Borromean windows of AABC and its parts, in two-Yukawa wells

Particles move in the three-dimensional continuum at zero total momentum, with H = Σkᵢpᵢ² + gΣxᵢⱼ v(rᵢⱼ), p = −i∇ and v(r) = exp(−2r)/r − exp(−r)/r. Here k = ħ²/2m is 1/5 for A, 1 for B and 1 for C, and x is 0 for AA, 1 for AB, 1 for AC and 1.3 for BC. Like particles are bosons. For AAB, AAC, ABC and AABC, numbered as written, bound the critical g above which H has negative spectrum. Which can be bound while none of their parts is?

Bounds are rounded outwards (lower ones down, upper ones up), which can only narrow a proved window. The table's ratios come from the printed bounds, and are also rounded outwards.

Counting nodes at zero energy shows that p² + gv first binds at g₀ ∈ [2.9232, 2.9233]. So a pair binds at g₀(kᵢ + kⱼ)/x, which is in [3.507, 3.508] for AB, [3.507, 3.508] for AC and [4.497, 4.498] for BC.
If the kinetic energy T is at least Σaᵢⱼpᵢⱼ², with each pᵢⱼ conjugate to rᵢⱼ, then H ≥ 0 for g ≤ g₀ min(a/x). The naive shares (kᵢ + kⱼ)/(number of bodies − 1) drop each pair's overall motion, and Hall and Post's (kᵢ + kⱼ)(mᵢ + mⱼ)/Σm do not. Better still, take a simplex with squared edges Dᵢⱼ, put (Dⱼₗ − Dᵢₗ)/2Dᵢⱼ of each spectator's pₗ into pᵢⱼ, match T whenever pᵢ = −pⱼ and the rest vanish, and tune D until a is nearly proportional to x. Shares and their equations are exact rationals, used unrounded, and decimals of a/x are rounded down. In the other direction, a trial state has negative energy above g = ⟨T⟩/⟨−Σxv⟩.

AAB. For AB, the naive a/x = 3/5 gives 1.753, and Hall and Post's 0.6545 gives 1.913. Edges D₁₂ = 24 and D₁₃ = 26 give p₁₂ = (p₁ − p₂)/2 and p₁₃ = (p₁ − p₃)/2 + (1/26)p₂. Matching needs
a₁₂ + 0.4260 a₁₃ ≈ 0.4
(1/4) a₁₂ + 1.2899 a₁₃ ≈ 1.2
so T = 0.004 p₁₂² + 0.9295 (p₁₃² + p₂₃²). Now a/x ≥ 0.9295, and nothing binds up to 2.717. A Gaussian with ⟨r²⟩ ≈ (7.65, 8.26) has ⟨T⟩ ≤ 0.5078 and ⟨Σxv⟩ ≤ −0.1223, so its energy is negative from g = 4.153.

AAC. For AC, the naive a/x = 3/5 gives 1.753, and Hall and Post's 0.6545 gives 1.913. Edges D₁₂ = 24 and D₁₃ = 26 give p₁₂ = (p₁ − p₂)/2 and p₁₃ = (p₁ − p₃)/2 + (1/26)p₂. Matching needs
a₁₂ + 0.4260 a₁₃ ≈ 0.4
(1/4) a₁₂ + 1.2899 a₁₃ ≈ 1.2
so T = 0.004 p₁₂² + 0.9295 (p₁₃² + p₂₃²). Now a/x ≥ 0.9295, and nothing binds up to 2.717. A Gaussian with ⟨r²⟩ ≈ (7.65, 8.26) has ⟨T⟩ ≤ 0.5078 and ⟨Σxv⟩ ≤ −0.1223, so its energy is negative from g = 4.153.

ABC. For AB, AC and BC, the naive a/x = (3/5, 3/5, 10/13) gives 1.753, and Hall and Post's (36/35, 36/35, 0.4395) gives only 1.284. Edges D₁₂ = 25, D₁₃ = 25 and D₂₃ = 36 give p₁₂ = (p₁ − p₂)/2 + (11/50)p₃, p₁₃ = (p₁ − p₃)/2 + (11/50)p₂ and p₂₃ = (p₂ − p₃)/2. Matching needs
a₁₂ + (49/625) a₁₃ + (1/4) a₂₃ = 6/5
(49/625) a₁₂ + a₁₃ + (1/4) a₂₃ = 6/5
(324/625) a₁₂ + (324/625) a₁₃ + a₂₃ = 2
so T = (875/1024) p₁₂² + (875/1024) p₁₃² + (713/640) p₂₃². Now a/x ≥ (0.8544, 0.8544, 0.8569), and nothing binds up to 2.497. A Gaussian with ⟨r²⟩ ≈ (7.42, 7.42, 10.5) has ⟨T⟩ ≤ 0.7576 and ⟨Σxv⟩ ≤ −0.1982, so its energy is negative from g = 3.823.

AABC. For AB, AC and BC, the naive a/x = (2/5, 2/5, 20/39) gives 1.169, and Hall and Post's (3/5, 3/5, 10/39) gives only 0.749. Edges D₁₂ = 34, D₁₃ = 44, D₁₄ = 44 and D₃₄ = 58 give p₁₂ = (p₁ − p₂)/2, p₁₃ = (p₁ − p₃)/2 + (5/44)p₂ + (7/44)p₄, p₁₄ = (p₁ − p₄)/2 + (5/44)p₂ + (7/44)p₃ and p₃₄ = (p₃ − p₄)/2. Matching needs
a₁₂ + (289/968) a₁₃ + (289/968) a₁₄ = 2/5
(1/4) a₁₂ + (2665/1936) a₁₃ + (229/1936) a₁₄ + (1/4) a₃₄ = 6/5
(1/4) a₁₂ + (229/1936) a₁₃ + (2665/1936) a₁₄ + (1/4) a₃₄ = 6/5
(841/968) a₁₃ + (841/968) a₁₄ + a₃₄ = 2
so T = (1/147) p₁₂² + (484/735) (p₁₃² + p₂₃²) + (484/735) (p₁₄² + p₂₄²) + (629/735) p₃₄². Now a/x ≥ (0.6585, 0.6585, 0.6582), and nothing binds up to 1.924. A Gaussian with ⟨r²⟩ ≈ (6.14, 7.84, 7.84, 10.2) has ⟨T⟩ ≤ 0.9473 and ⟨Σxv⟩ ≤ −0.3217, so its energy is negative from g = 2.945.

Sums of correlated Gaussians (their number and time in brackets) give upper bounds. The last column is the critical g relative to the g at which one of the cluster's pairs first binds, so it is at most 1.
cluster | critical g ≥ | ≤, small basis | ≤, large basis | ratio
AAB | 2.717 | 3.188 (8, 0.2 s) | 3.173 (32, 1.5 s) | [0.774, 0.905]
AAC | 2.717 | 3.188 (8, 0.1 s) | 3.173 (32, 1.5 s) | [0.774, 0.905]
ABC | 2.497 | 3.063 (8, 0.1 s) | 3.000 (32, 1.1 s) | [0.711, 0.856]
AABC | 1.924 | 2.479 (10, 0.4 s) | 2.458 (48, 7.3 s) | [0.548, 0.701]
AAB is bound with no bound part for 3.173 < g ≤ 3.507. AAC is bound with no bound part for 3.173 < g ≤ 3.507. ABC is bound with no bound part for 3.000 < g ≤ 3.507. AABC is bound with no bound part for 2.458 < g ≤ 2.497.